Building a superpotential for a spiked oscillator, one function at a time

In the continuum in three dimensions, H = −∇² + V(r) (ħ = 1, mass ½), with V(r) = r² + 0.1/r⁶. Bound the lowest level E with ℓ = 0 and with ℓ = 1 by factorizing H. Errors are relative to the kinetic energy.

Bounds are rounded outwards (lower ones down, upper ones up). Errors come from the printed numbers, unless stated otherwise.

For ℓ = 0 and any φ(r), let A = d/dr − 1/r + φ. On reduced radial functions H = A†A + L, where L = V + φ′ + 2φ/r − φ², so E ≥ inf L (Barta), as A†A ≥ 0. If the solution of Au = 0 has a finite norm and energy, it gives the upper bound ⟨L⟩. Maximizing inf L is a convex problem. Of 35 candidate terms, each step adds the one that does best and can be rounded and proved in interval arithmetic, with near ties going to the shorter formula. A few of the others, picked by rank, are compared with it, using unrounded and uncertified optima. The tables give each step's bounds, L at a few radii, and the time to round and prove the lower bound. Errors are measured from the middle of the node count's interval.

1. Alone, r leaves an error of 62%. Using r/√(25 + r²) instead would make it 1.1 times as large, and using r/(25 + r²) instead would make it 1.1 times as large. With φ = r, L = 0.1/r⁶ + 3 ≥ 3, tightest at r = ∞.
2. Adding 1/r² removes 86% of the error. That gain would be 64% as large with e^(−2r), 19% with r e^(−r²) and 2.5% with √r. With φ = 0.95r − 0.63/r², L = 0.1/r⁶ − 0.3969/r⁴ + 1.197/r + 2.85 + 0.0975r² ≥ 3.79, tightest at r ≈ 0.71 and 1.7. Here u = r exp(−0.63/r − 0.475r²).
3. Adding e^(−2r) removes 41% of the error. That gain would be 78% as large with 1/r³, 8.7% with 1/(0.5 + r) and under 1% with √r. With φ = 0.96r − 0.9/r² + 1.53e^(−2r), L = 0.1/r⁶ − 0.81/r⁴ + 1.728/r + 2.88 + 0.0784r² + 2.754e^(−2r)/r² + 3.06e^(−2r)/r − 3.06e^(−2r) − 2.9376r e^(−2r) − 2.3409e^(−4r) ≥ 3.842, tightest at r ≈ 1.5.
4. Adding r e^(−4r²) removes 67% of the error. That gain would be 69% as large with r e^(−2r). With φ = 0.983r − 1.12/r² + 2.61e^(−2r) + 1.09r e^(−4r²), φ′ = 0.983 + 2.24/r³ − 5.22e^(−2r) + 1.09(1 − 8r²)e^(−4r²) and L ≥ 3.891, tightest at r ≈ 0.95 and 1.7.

A validated node count gives 3.91566 < E < 3.91567, with a kinetic energy near 1.48.
step | lower | error | upper | error | L(0.5) | L(0.93) | L(1.4) | L(1.9) | L(3) | time
1 | 3 | 62% | ∞ | – | 9.40 | 3.15 | 3.01 | 3.00 | 3.00 | 3 ms
2 | 3.79 | 8.5% | 4.03 | 7.7% | 5.32 | 3.85 | 3.81 | 3.80 | 4.12 | 10 ms
3 | 3.842 | 5.0% | 3.937 | 1.4% | 4.117 | 3.927 | 3.844 | 3.871 | 4.126 | 20 ms
4 | 3.891 | 1.7% | 3.9202 | 0.31% | 3.924 | 3.892 | 3.897 | 3.895 | 3.926 | 50 ms

Refitting without one term multiplies the final unrounded error by 94 (r), 14 (1/r²), 5.2 (e^(−2r)) and 3.1 (r e^(−4r²)). At step 4 the dual optimum (uncertified), the lowest-energy distribution that these terms can't rule out, puts probabilities 0.024, 0.340 and 0.636 at r ≈ 0.477, 0.948 and 1.71. Its ⟨r⟩ ≈ 1.42 and ⟨V⟩ ≈ 2.42 compare with the true 1.41 and 2.43.

For ℓ = 1, L = V + φ′ + 4φ/r − φ².

1. Alone, r leaves an error of 7.7%. Using r/√(25 + r²) instead would make it 1.5 times as large, and using r/(25 + r²) instead would make it 2.0 times as large. With φ = r, L = 0.1/r⁶ + 5 ≥ 5, tightest at r = ∞.
2. Adding 1/r³ removes 84% of the error. That gain would be 50% as large with 1/r². With φ = 0.98r − 0.249/r³, L = 0.037999/r⁶ − 0.249/r⁴ + 0.48804/r² + 4.9 + 0.0396r² ≥ 5.155, tightest at r ≈ 1.7. Here u = r² exp(−0.1245/r² − 0.49r²).
3. Adding r e^(−0.25r²) removes 58% of the error. That gain would be 93% as large with r e^(−r). With φ = 0.995r − 0.24/r³ − 0.033r e^(−0.25r²), L = 0.0424/r⁶ − 0.24/r⁴ + 0.4776/r² + 4.975 + 0.009975r² − 0.01584e^(−0.25r²)/r² − 0.165e^(−0.25r²) + 0.08217r²e^(−0.25r²) − 0.001089r²e^(−0.5r²) ≥ 5.172, tightest at r ≈ 1.5 and 3.3.

A validated node count gives 5.184062 < E < 5.184063, with a kinetic energy near 2.38.
step | lower | error | upper | error | L(0.6) | L(1.1) | L(1.5) | L(2.1) | L(3) | time
1 | 5 | 7.7% | ∞ | – | 7.14 | 5.06 | 5.01 | 5.00 | 5.00 | 3 ms
2 | 5.155 | 1.2% | 5.18458 | 0.022% | 5.163 | 5.203 | 5.160 | 5.173 | 5.308 | 10 ms
3 | 5.172 | 0.51% | 5.18485 | 0.033% | 5.198 | 5.183 | 5.173 | 5.179 | 5.175 | 40 ms

At step 3 the dual optimum (uncertified), the lowest-energy distribution that these terms can't rule out, puts probabilities 0.081, 0.865 and 0.054 at r ≈ 0.660, 1.54 and 3.34. Its ⟨r⟩ ≈ 1.57 and ⟨V⟩ ≈ 2.79 compare with the true 1.57 and 2.80.

These factorizations alone put the excitation energy between 1.251 and 1.294.